Consistent marginals for the spin-(½, 3/2) XYZ chain

Each cell n ∈ ℤ has spins aₙ and bₙ of lengths ½ and 3/2 (ħ = 1), and

H = Σₙ [−aˣₙbˣₙ − bˣₙaˣₙ₊₁ − 0.75 (aʸₙbʸₙ + bʸₙaʸₙ₊₁) − 1.5 (aᶻₙbᶻₙ + bᶻₙaᶻₙ₊₁)].

Bound the ground-state energy per cell, e, by requiring a cluster's density matrix to look translation invariant.

Gaps and percentages come from the printed, rounded numbers, unless stated otherwise.

On the consecutive sites a₁, b₁, a₂, b₂ (written a₁…b₂), sharing each term equally among its copies gives

K = −(1/2) (aˣ₁bˣ₁ + aˣ₂bˣ₂) − bˣ₁aˣ₂ − (3/8) (aʸ₁bʸ₁ + aʸ₂bʸ₂) − (3/4) (bʸ₁aʸ₂ + aᶻ₁bᶻ₁ + aᶻ₂bᶻ₂) − (3/2) bᶻ₁aᶻ₂,

whose translates add up to H. The sectors of K begin at −2.259842 for even parity of the number of steps down from all spins up and −1.961 for odd. So e ≥ −2.25985 (bounds are verified and rounded outwards). Averaged over translations, the true state has the same reduced density matrix (marginal) on a₁b₁ and a₂b₂, and minimizing ⟨K⟩ under that condition raises the bound to −2.25804. To see what matters, each row below requires one more operator to have the same mean on all its copies in the cluster. Each was picked for its gain and simplicity, from up to 13 tried at that step.

operator | copies' means in the previous optimal density matrix | e ≥ | part of the full gain so far | lost if only this row is dropped (from unrounded values)
(bᶻₙ)² | 2.236, 2.245 | −2.25887 | 54% | 28%
aᶻₙbᶻₙ | 0.746, 0.743 | −2.25823 | 90% | 45%
aˣₙbˣₙ | 0.043, 0.031 | −2.25804 | 100% | 11%

The multipliers of these conditions add terms that cancel between translates. Rounded, they give the certificate

K′ = −0.45 aˣ₁bˣ₁ − 0.55 aˣ₂bˣ₂ − bˣ₁aˣ₂ − 0.375 aʸ₁bʸ₁ − 0.375 aʸ₂bʸ₂ − 0.75 bʸ₁aʸ₂ − 0.25 aᶻ₁bᶻ₁ − 1.25 aᶻ₂bᶻ₂ − 1.5 bᶻ₁aᶻ₂ − 0.25 (bᶻ₁)² + 0.25 (bᶻ₂)².

The sectors of K′ begin at −2.258064 for even parity and −2.187 for odd. So e ≥ −2.25807. The last row's −2.25804 uses the multipliers before rounding, in a separate certificate.

On b₁…b₃, equal shares give −2.257924, and equal marginals on b₁a₂b₂ and b₂a₃b₃ give −2.257089.

operator | copies' means in the previous optimal density matrix | e ≥ | part of the full gain so far | lost if only this row is dropped (from unrounded values)
(bᶻₙ)² | 2.244, 2.242, 2.244 | −2.257825 | 12% | 92%
aˣₙbˣₙ | 0.028, 0.039 | −2.257539 | 46% | 32%
bˣₙaˣₙ₊₁ | 0.038, 0.025 | −2.257208 | 86% | 32%
(bˣₙ)² | 0.802, 0.780, 0.802 | −2.257093 | 99.5% | 14%

Rounded, the multipliers of these conditions give

K″ = −0.54 aˣ₂bˣ₂ − 0.46 aˣ₃bˣ₃ − 0.46 bˣ₁aˣ₂ − 0.54 bˣ₂aˣ₃ − 0.375 aʸ₂bʸ₂ − 0.375 aʸ₃bʸ₃ − 0.375 bʸ₁aʸ₂ − 0.375 bʸ₂aʸ₃ − 0.75 aᶻ₂bᶻ₂ − 0.75 aᶻ₃bᶻ₃ − 0.75 bᶻ₁aᶻ₂ − 0.75 bᶻ₂aᶻ₃ + 0.14 (bᶻ₁)² − 0.28 (bᶻ₂)² + 0.14 (bᶻ₃)² + 0.005 (bˣ₁)² − 0.01 (bˣ₂)² + 0.005 (bˣ₃)².

The sectors of K″ begin at −2.2570973 for even parity and −2.2570973 for odd. So e ≥ −2.257098. The last row's −2.257093 uses the multipliers before rounding, and the full −2.257089 uses all the conditions, in separate certificates.

Matrix-product states of bond dimension χ give e ≤ −2.25684 (χ = 2) and −2.25685 (χ = 4 to 32). The best product state found has −2.25000, so the correlation energy is about 0.00685. The table's three lower bounds impose no condition, equal means for the terms of H, and equal marginals. The gap from the third to −2.25685 is given relative to the correlation energy.

best cluster tried of each length | states | no condition | terms of H | marginals | gap | time
b₁a₂b₂ | 32 | −2.2596 | −2.2596 | −2.2596 | 40% | 0.02 s
a₁…b₂ | 64 | −2.25985 | −2.2585 | −2.25804 | 17% | 0.04 s
b₁…b₃ | 256 | −2.257924 | −2.257205 | −2.257089 | 3.5% | 0.3 s
a₁…b₃ | 512 | −2.2587 | −2.25703 | −2.25698 | 1.9% | 3 s

Hence −2.25698 ≤ e ≤ −2.25685. The lower bound comes from the marginals on a₁…b₃, by a separate certificate that is not printed. On a₁…b₃, operators outside H close 28% of the gap left at −2.25703.

uncertified mean | optimum on 4 spins | on 6 | trial state
aˣₙbˣₙ | 0.035 | 0.030 | 0.029
bˣₙaˣₙ₊₁ | 0.035 | 0.030 | 0.029
aʸₙbʸₙ | −0.030 | −0.026 | −0.026
bʸₙaʸₙ₊₁ | −0.030 | −0.026 | −0.026
aᶻₙbᶻₙ | 0.744 | 0.746 | 0.746
bᶻₙaᶻₙ₊₁ | 0.744 | 0.746 | 0.746
(bᶻₙ)² | 2.240 | 2.243 | 2.244

The optimum has entropy under 0.01 bits on a₁…b₂ but 1.04 on a₁b₁, a drop that no translation-invariant state can have. On a₁…b₃ the drop is 1.0 bits.

With coefficient g on O = aᶻₙbᶻₙ + bᶻₙaᶻₙ₊₁, equal marginals within b₁…b₃ and freshly optimized trial states with χ ≤ 16 give:

g | e ≥ | e ≤ | product state | gap | ⟨O⟩ at the optimum | in the trial state
−0.375 | −1.52367 | −1.52276 | −1.50000 | 4.0% | −0.112 | −0.110
−0.75 | −1.500001 | −1.499999 | −1.500000 | too little correlation energy | 0.000 | 0.000
−1.5 | −2.257089 | −2.25685 | −2.25000 | 3.5% | 1.491 | 1.492
−2.25 | −3.378900 | −3.378870 | −3.375000 | 0.78% | 1.498 | 1.498
−3 | −4.502771 | −4.502762 | −4.500000 | 0.33% | 1.499 | 1.499